Casimir inequalities for a spin-(3/2, ½) Heisenberg strip with two sites, one pentagon and one hexagon per cell

Each cell n ∈ ℤ has spins aₙ and bₙ of lengths 3/2 and ½ (ħ = 1), and

H = Σₙ [2 aₙ·aₙ₊₁ + aₙ·bₙ₊₁ + bₙ·aₙ₊₂].

Bound the ground-state energy per cell, e, in exact rationals by adding angular momenta.

Bounds and percentage ranges are rounded outwards (lower ends down, upper ends up), but a fraction's decimal after ≈ is rounded to the nearest. The gap and percentages come from the printed bounds.

Averaged over n, let x = ⟨aₙ·aₙ₊₁⟩ and y = ⟨aₙ·bₙ₊₁ + bₙ·aₙ₊₂⟩/2, so that e = 2x + 2y. A block here is two groups of spins, with one coupling inside each and one between them. The pairs in a group of total length A add up to [A(A + 1) − Σs(s + 1)]/2, and groups of lengths A ≥ B have a scalar product in [−B(A + 1), AB]. A block's lowest level, averaged over its images under the lattice's symmetries, is a linear inequality on the means, and a linear program combines these.

Single bonds give x ≥ −15/4 and y ≥ −5/4, so e ≥ −15/2 − 5/2 = −10.

Blocks of three spins:
- a₂·(a₁ + a₃) ≥ −3/2×(3 + 1), so x ≥ −3 (the last optimum had −15/4).
- b₂·(a₁ + a₄) ≥ −½×(3 + 1), so y ≥ −1 (was −5/4).
Then e = 2x + 2y ≥ −6 − 2 = −8. An optimal point is x = −3, y = −1.

Blocks of four spins:
- a₂·(a₁ + a₃ + b₃) ≥ −3/2×(7/2 + 1), so 2x + y ≥ −27/4 (was −7).
Then e = (2x + y) + y ≥ −27/4 − 1 = −31/4 = −7.75. An optimal point is x = −23/8, y = −1.

Blocks of five spins:
- a₃·(b₁ + a₂ + a₄ + b₄) ≥ −3/2×(4 + 1), so x + y ≥ −15/4 (was −31/8).
Then e = 2(x + y) ≥ −15/2 = −7.5. An optimal point is x = −3, y = −3/4. Such blocks of six gain nothing in x and y alone.

Bring in the uncoupled p = ⟨aₙ·bₙ + bₙ·aₙ₊₁⟩/2, q = ⟨aₙ·aₙ₊₂⟩, r = ⟨aₙ·bₙ₊₂ + bₙ·aₙ₊₃⟩/2 and t = ⟨bₙ·bₙ₊₃⟩, which must cancel in the end:
- With b₁ + a₂ + a₄ + b₄ of length 0, 1, 2, 3 or 4, 8 a₃·(b₁ + a₂ + a₄ + b₄) + 3 (b₁·a₂ + b₁·a₄ + b₁·b₄ + a₂·a₄ + a₂·b₄ + a₄·b₄) is at least −27/2, −61/2, −81/2, −87/2 or −87/2, so 16x + 16y + 6p + 3q + 6r + 3t ≥ −87/2.
- With a₁ + a₂ of length 0, 1, 2 or 3, −4 b₁·(a₁ + a₂) + a₁·a₂ is at least 0 − 15/4 = −15/4, −2 − 11/4 = −19/4, −4 − 3/4 = −19/4 or −6 + 9/4 = −15/4, so x − 8p ≥ −19/4.
- With b₁ + a₃ of length 1 or 2, −4 a₁·(b₁ + a₃) + 3 b₁·a₃ is at least −6 − 15/4 = −39/4 or −12 + 9/4 = −39/4, so 3y − 4p − 4q ≥ −39/4.
- With b₁ + a₂ and a₄ + b₄ of lengths (1, 1), (1, 2), (2, 1) or (2, 2), −2 (b₁ + a₂)·(a₄ + b₄) + b₁·a₂ + 2 a₄·b₄ is at least −2 − 5/4 − 5/2 = −23/4, −4 − 5/4 + 3/2 = −15/4, −4 + 3/4 − 5/2 = −23/4 or −8 + 3/4 + 3/2 = −23/4, so 3p − 2q − 4r − 2t ≥ −23/4.
- With b₁ + a₂ of length 1 or 2, −4 b₄·(b₁ + a₂) + b₁·a₂ is at least −2 − 5/4 = −13/4 or −4 + 3/4 = −13/4, so p − 4r − 4t ≥ −13/4.
- a₁·b₃ ≤ ½×3/2, so r ≤ 3/4.
Then e = (44/373)(16x + 16y + 6p + 3q + 6r + 3t) + (42/373)(x − 8p) + (14/373)(3y − 4p − 4q) + (38/373)(3p − 2q − 4r − 2t) + (14/373)(p − 4r − 4t) − (56/373)r ≥ −1914/373 − 399/746 − 273/746 − 437/746 − 91/746 − 42/373 = −2556/373 ≈ −6.8525. An optimal point is x = −4023/1492, y = −1089/1492, p = 383/1492, q = 2437/1492, r = 3/4, t = 189/1492.

All two-group blocks of up to six among seven consecutive spins (ordered a₁, b₁, a₂, …), with 9 unknowns, give e ≥ −6.7972 from 7 inequalities, a separate certificate that is not printed. The uncoupled p, q, r and t were picked with hindsight, by trying subsets of the means in this program's certificate.

From above, take products of blocks in which two groups at full length are coupled to their least total spin. The projection theorem gives the moments, and a bond between blocks has their product. Periods of 1, 2, 3 and 4 cells were searched.
- Single spins, repeated every two cells: point a₁, b₂ up and b₁, a₂ down. Then x = −9/4 and y = (2×3/4 − 2×3/4)/4 = 0, so e ≤ −9/2 = −4.5.
- Pairs: nothing lower was found.
- Up to five spins, repeated every four cells: couple b₁ + a₂ + a₄ + b₄ (spin 4) with a₃ to total spin 5/2, pointing down, so that, for example, ⟨a₂·a₃⟩ = −45/16, ⟨b₁·a₃⟩ = −15/16, ⟨aᶻ₂⟩ = −75/56, ⟨bᶻ₁⟩ = −25/56 and ⟨aᶻ₃⟩ = 15/14; point a₁ up and b₂, b₃ down. Then x = (−2×225/112 − 2×45/16)/4 = −135/56 and y = (−2×3/4 + 2×75/112 − 2×15/16 + 2×1875/3136)/8 = −1317/12544, so e ≤ −31557/6272 ≈ −5.0314.

Numerically, locally translation-invariant density matrices on 8 spins certify e ≥ −6.451 (2 s for the best cluster tried), and a matrix-product state of bond dimension 32 certifies e ≤ −6.188 (0.8 s). The gap between the rational bounds −6.7972 (from all two-group blocks) and −31557/6272 is 1.77, about 29% of |e| ≈ 6.188. By the numerical bounds, the rational lower bound's own error is 19 to 35% of that gap.

The matrix-product state has x = −2.563, y = −0.531, p = 0.162, q = 1.308, r = 0.532 and t = −0.016 (uncertified). Its excess over −2556/373, which includes its own error, is the sum of each inequality's slack times its multiplier:

inequality | slack | multiplier | product
16x + 16y + 6p + 3q + 6r + 3t ≥ −87/2 | 2.036 | 44/373 | 0.240
x − 8p ≥ −19/4 | 0.891 | 42/373 | 0.100
3y − 4p − 4q ≥ −39/4 | 2.277 | 14/373 | 0.085
3p − 2q − 4r − 2t ≥ −23/4 | 1.524 | 38/373 | 0.155
p − 4r − 4t ≥ −13/4 | 1.348 | 14/373 | 0.051
r ≤ 3/4 | 0.218 | 56/373 | 0.033

These products, from the rounded means, add up to 0.664.

With coupling J on the y bonds, e = 2x + 2Jy. Leaving out the uncoupled pairs, the inequalities above give:

J | optimal x, y | e ≥
0 to 1 | −3, −3/4 | −6 − (3/2)J
1 to 8 | −11/4, −1 | −11/2 − 2J